Be³⁺ in a spherical cavity with a harmonic potential: local-energy bounds

In atomic units, H = −½∇² − 4/r + 0.125r² acts in the 3D continuum region r < 2, with ψ = 0 at r = 2. Bound E, the lowest level with ℓ = 1, from both sides. Levels are counted within that sector.

Bounds, including intermediate ones, are rounded outwards (lower ones down, upper ones up). Gaps and shortfalls come from the printed numbers.

The term 0.125r² is at least 0. Removing the wall at r = 2 lowers every level, to the Coulomb level n = 1 + 1 = 2, so E ≥ −4²/(2·2²) = −2.000. A share 0.89 of the kinetic energy holds −4/r above its level n = 2, −2/0.89. The other 0.11 sees the empty cavity, whose lowest level exceeds 2.523, so E ≥ 0.11·2.523 − 2/0.89 ≥ −1.970. The tangent 4/r ≤ (35/32)/r² + 128/35 turns the empty cavity's Bessel order 3/2 into 1/4. That function's first positive zero exceeds 2.78, so E ≥ 2.78²/8 − 128/35 ≥ −2.692.

Put r = 2x and write the radial function as r f(x). On 0 < x < 1,
  Hf = [−x f″ − 4f′ − (16 − 4x³)f]/(8x).
The boundary condition is f(1) = 0. If f > 0 inside, E lies between the extremes of the local energy e = Hf/f (Barta). For e to stay finite, f needs f′(0) = −4f(0) (the cusp) and f″(1) = −4f′(1).

For f = a₀ + a₁x + a₂x² + a₃x³ that means 4a₀ + a₁ = 0, a₀ + a₁ + a₂ + a₃ = 0 and 2a₁ + 5a₂ + 9a₃ = 0, so f = 4 − 16x + 19x² − 7x³ = (1 − x)(4 − 12x + 7x²). It has a zero between 0 and 1/2, since f(1/2) = −1/8, and gives no bound.

Degree 5 allows:
  f = (1 − x)(16 − 48x + 64x² − 42x³ + 11x⁴) = 16 − 64x + 112x² − 106x³ + 53x⁴ − 11x⁵,
  f′ = −64 + 224x − 318x² + 212x³ − 55x⁴,
  f″ = 224 − 636x + 636x² − 220x³,
  8x·Hf = −96x + 116x² + 276x³ − 664x⁴ + 624x⁵ − 424x⁶ + 212x⁷ − 44x⁸,
  e = (−24 + 5x + 74x² − 92x³ + 64x⁴ − 42x⁵ + 11x⁶)/(32 − 96x + 128x² − 84x³ + 22x⁴).
Expand both polynomials in x^j(1 − x)^(6 − j):
j | numerator | denominator | ratio
0 | −24 | 32 | −0.75
1 | −139 | 96 | −1.45
2 | −261 | 128 | −2.04
3 | −226 | 108 | −2.09
4 | −78 | 58 | −1.34
5 | −13 | 16 | −0.81
6 | −4 | 2 | −2.00
The denominators are positive, so f has no other zero and e is a weighted mean of the ratios. Rows 3 and 0, rounded outwards, prove −2.10 ≤ E ≤ −0.75.

Degree 7 does better:
  f = (1 − x)(30 − 90x + 138x² − 139x³ + 96x⁴ − 41x⁵ + 8x⁶) = 30 − 120x + 228x² − 277x³ + 235x⁴ − 137x⁵ + 49x⁶ − 8x⁷,
  f′ = −120 + 456x − 831x² + 940x³ − 685x⁴ + 294x⁵ − 56x⁶,
  f″ = 456 − 1662x + 2820x² − 2740x³ + 1470x⁴ − 336x⁵,
  8x·Hf = −360x + 1338x² − 2028x³ + 1240x⁴ + 458x⁵ − 1332x⁶ + 1068x⁷ − 548x⁸ + 196x⁹ − 32x¹⁰,
  e = (−180 + 489x − 525x² + 95x³ + 324x⁴ − 342x⁵ + 192x⁶ − 82x⁷ + 16x⁸)/(120 − 360x + 552x² − 556x³ + 384x⁴ − 164x⁵ + 32x⁶).
Expand both polynomials in x^j(1 − x)^(8 − j):
j | numerator | denominator | ratio
0 | −180 | 120 | −1.500
1 | −951 | 600 | −1.585
2 | −2142 | 1392 | −1.539
3 | −2866 | 1916 | −1.496
4 | −2561 | 1684 | −1.521
5 | −1561 | 972 | −1.606
6 | −586 | 364 | −1.610
7 | −120 | 80 | −1.500
8 | −13 | 8 | −1.625
Rows 8 and 3, rounded outwards, prove −1.625 ≤ E ≤ −1.495.

The next level in the sector is Δ ≈ 4.24 higher. Polynomials fitted to flatten e about a numerical solution's energy, checked exactly, give:
degree | lower | upper | gap/Δ | seconds
5 | −1.94 | −0.97 | 0.23 | 0.006
7 | −1.559 | −1.529 | 0.0071 | 0.01
9 | −1.54479 | −1.54425 | 1.3e-4 | 0.01
11 | −1.5445287 | −1.5445208 | 1.9e-6 | 0.02
14 | −1.5445247815 | −1.5445247724 | 2.1e-9 | 0.03

At E ≈ −1.545 the eigenfunction's series begins 1 − 4x + 7.64x² − 9.53x³ + 8.96x⁴ − 6.93x⁵, and f/30 begins 1 − 4x + 7.6x² − 9.23x³ + 7.83x⁴ − 4.57x⁵. The printed f of degree 7 has ⟨r⟩ ≈ 0.9406, against 0.9420 for the eigenfunction (both uncertified). Its bounds are 0.031 Δ apart, while its mean energy is only 5.0e-6 Δ above E (from unrounded values). The comparison bounds fall short of the best upper bound by 0.11 Δ (free atom), 0.10 Δ (shared kinetic energy) and 0.27 Δ (inverse-square tangent).

Local-energy bounds on the same level with ∂ψ/∂r = −σψ at r = 2:
σ | lower | upper
0 | −2.1473 | −2.1472
0.5 | −1.9887 | −1.9886
5 | −1.6637 | −1.6636
∞ (ψ = 0) | −1.5446 | −1.5445